Band minimum with Rashba spin–orbit coupling and a Zeeman term, in a square lattice with plane group p4

A spin-½ particle in the infinite plane has H = p² + 0.6 p₁σy − 0.6 p₂σx + 0.1 σz + V, where p₁ and p₂ are the components of −i∇ along ∇x and across it (on the side of ∇y), and

V = 0.3 C₁ + 0.6 C₂ − 0.2 C₃ + 0.2 C₄
C₁ = cos x + cos y
C₂ = cos x cos y
C₃ = cos(2x + y) + cos(x − 2y)
C₄ = cos(2x − y) + cos(x + 2y)

Lengths are in units of a/2π and energies of (2πħ/a)²/2m, for a square of side a. Reciprocal vectors G = (h, j) have integer entries, and |G|² = h² + j². Bound its least energy E₁ over all Bloch vectors.

Bounds are rounded outwards (lower ones down, upper ones up), and squared distances are rounded up. Percentages come from the printed numbers.

Term by term V ≥ −(0.3×2 + 0.6×1 + 0.2×2 + 0.2×2) = −2, and subdividing the cell proves V ≥ v = −0.889. First bound E₀, the least energy of p² + V, whose eigenfunction is positive and so fully symmetric.

function | t = p² | mean square
f₁ = 1 | 0 | 1
f₂ = cos x + cos y | 1 | 1
f₃ = cos x cos y | 2 | 1/4
f₄ = cos 2x + cos 2y | 4 | 1
f₅ = cos(2x + y) + cos(x − 2y) | 5 | 1
f₆ = cos(2x − y) + cos(x + 2y) | 5 | 1
f₇ = cos 2x cos 2y | 8 | 1/4
f₈ = cos(3x + y) + cos(x − 3y) | 10 | 1
f₉ = cos(3x − y) + cos(x + 3y) | 10 | 1

C₁f₁ = f₂
C₂f₁ = f₃
C₃f₁ = f₅
C₄f₁ = f₆
Vf₁ = 0.3 f₂ + 0.6 f₃ − 0.2 f₅ + 0.2 f₆
C₁f₂ = f₁ + 2 f₃ + (1/2) f₄
C₂f₂ = (1/2) f₂ + (1/4) f₅ + (1/4) f₆
C₃f₂ = f₃ + (1/2) f₄ + f₇ + (1/2) f₈
C₄f₂ = f₃ + (1/2) f₄ + f₇ + (1/2) f₉
Vf₂ = 0.3 f₁ + 0.3 f₂ + 0.6 f₃ + 0.15 f₄ + 0.15 f₅ + 0.15 f₆ − 0.1 f₈ + 0.1 f₉

Orthogonal to f₁ and f₂, p² + V ≥ t + v ≥ 2 − 0.889 = 1.111. So E = −0.131 is a lower bound if the Schur complement of p² + V − E on f₁ and f₂ is nonnegative. Each other function lowers that by at most the product of its couplings over t + v − E, which leaves [[a, b], [b, c]], with
a = 0.131 − 0.09/1.242 − 0.08/4.242 ≥ 0.0396
c = 1.431 − 0.09/1.242 − 0.0225/3.242 − 0.045/4.242 − 0.02/9.242 ≥ 1.3388
|b| = |0.3 − 0.09/1.242| ≤ 0.2276
As a > 0 and ac ≥ b², E₀ ≥ −0.131. From above, f₁ + u f₂ has energy (0.6 u + 1.3 u²)/(1 + u²), and u = −0.22 gives E₀ ≤ −0.065. More functions give −0.1109 ≤ E₀ ≤ −0.1108.

Without V the least energy is min [p² − √(0.36 p² + 0.01)] = −53/450, so E₁ ≥ −1.007. Multiplying the minimizing spinor plane wave by that eigenfunction gives E₁ ≤ E₀ − 53/450 ≤ −0.228. Completing squares, H = (p₁ + 0.3σy)² + (p₂ − 0.3σx)² − 0.18 + 0.1σz + V. A gauge field, even a matrix one, can't bring the kinetic energy below that of the spinor's modulus, so this diamagnetic inequality gives E₁ ≥ E₀ − 0.18 − 0.1 ≥ −0.391. Or give a share s of p² to the spin terms and the rest to V, and add the two parts' least energies. These rows include the best of s = 0.1, 0.2, …, 0.9:

s | spin part ≥ | lattice part ≥ | E₁ ≥
0.4 | −0.237 | −0.159 | −0.396
0.6 | −0.167 | −0.205 | −0.372
0.8 | −0.135 | −0.304 | −0.439

V's symmetries, with the spin turned to match, leave 1/4 of the zone, a triangle with corners Γ = (0, 0), M = (1/2, 1/2) and M′ = (1/2, −1/2). Keep 138 spinor waves, and use H ≥ p² − 0.6 |p| − 0.989 on the rest, with |p| ≥ |G| − max |k|, in a Schur complement at energy 0.5, to get a lower matrix. Cut the domain into cells, and let μ be the lower matrix's least eigenvalue at k, which is at most the lowest band there. For any point c, μ − |k − c|² is concave in k, so its least value at the corners bounds the whole cell. With rounded entries, eight triangles give E₁ ≥ −0.262:

corners | μ there | c | squared distance to c | least difference
Γ, (1/8, 1/8), (1/4, 0) | −0.228, −0.240, −0.241 | (0.15, 0.02) | 0.023, 0.012, 0.011 | −0.252
Γ, (1/4, 0), (1/8, −1/8) | −0.228, −0.241, −0.240 | (0.15, −0.02) | 0.023, 0.011, 0.012 | −0.252
(1/8, −1/8), (1/4, 0), (1/4, −1/4) | −0.240, −0.241, −0.237 | (0.25, −0.12) | 0.016, 0.015, 0.017 | −0.256
(1/8, 1/8), (1/4, 1/4), (1/4, 0) | −0.240, −0.237, −0.241 | (0.25, 0.12) | 0.016, 0.017, 0.015 | −0.256
(1/4, −1/4), (1/2, 0), M′ | −0.237, −0.211, −0.136 | (0.37, −0.18) | 0.020, 0.050, 0.120 | −0.261
(1/4, 0), (1/4, 1/4), (1/2, 0) | −0.241, −0.237, −0.211 | (0.31, 0.12) | 0.018, 0.021, 0.051 | −0.262
(1/4, 0), (1/2, 0), (1/4, −1/4) | −0.241, −0.211, −0.237 | (0.31, −0.12) | 0.018, 0.051, 0.021 | −0.262
(1/4, 1/4), M, (1/2, 0) | −0.237, −0.136, −0.211 | (0.37, 0.18) | 0.020, 0.120, 0.050 | −0.261

Ritz's value at about (0.188, 0.180), found by the bisection below, gives E₁ ≤ −0.242167. The slack is the distance to the best upper bound, as a share of E₀ − E₁ ≈ 0.131. Now bisect the worst cell repeatedly, each half keeping its parent's bound if that is better. Here the corner values and distances aren't rounded.

method | E₁ ≥ | slack | time
diamagnetic | −0.391 | 114% | –
sharing, s = 0.6 | −0.372 | 99% | –
one triangle | −0.395 | 117% | 25 ms
eight triangles | −0.259 | 13% | 0.3 s
30 triangles | −0.2450 | 2.2% | 1.0 s
120 triangles | −0.242194 | 0.021% | 3.2 s

So −0.242194 ≤ E₁ ≤ −0.242167. At Γ the band is at least −0.228, so the minimum isn't there. The spin terms gain between 1.11 and 1.12 times what they do without V. At other couplings:

spin–orbit terms times | E₀ − E₁ | without V | a near-best k
0.5 | [0.103, 0.104] | 0.100 | (0, 0)
1 | [0.131, 0.132] | 0.118 | (0.19, 0.18)
1.5 | [0.260, 0.261] | 0.215 | (0.48, 0.26)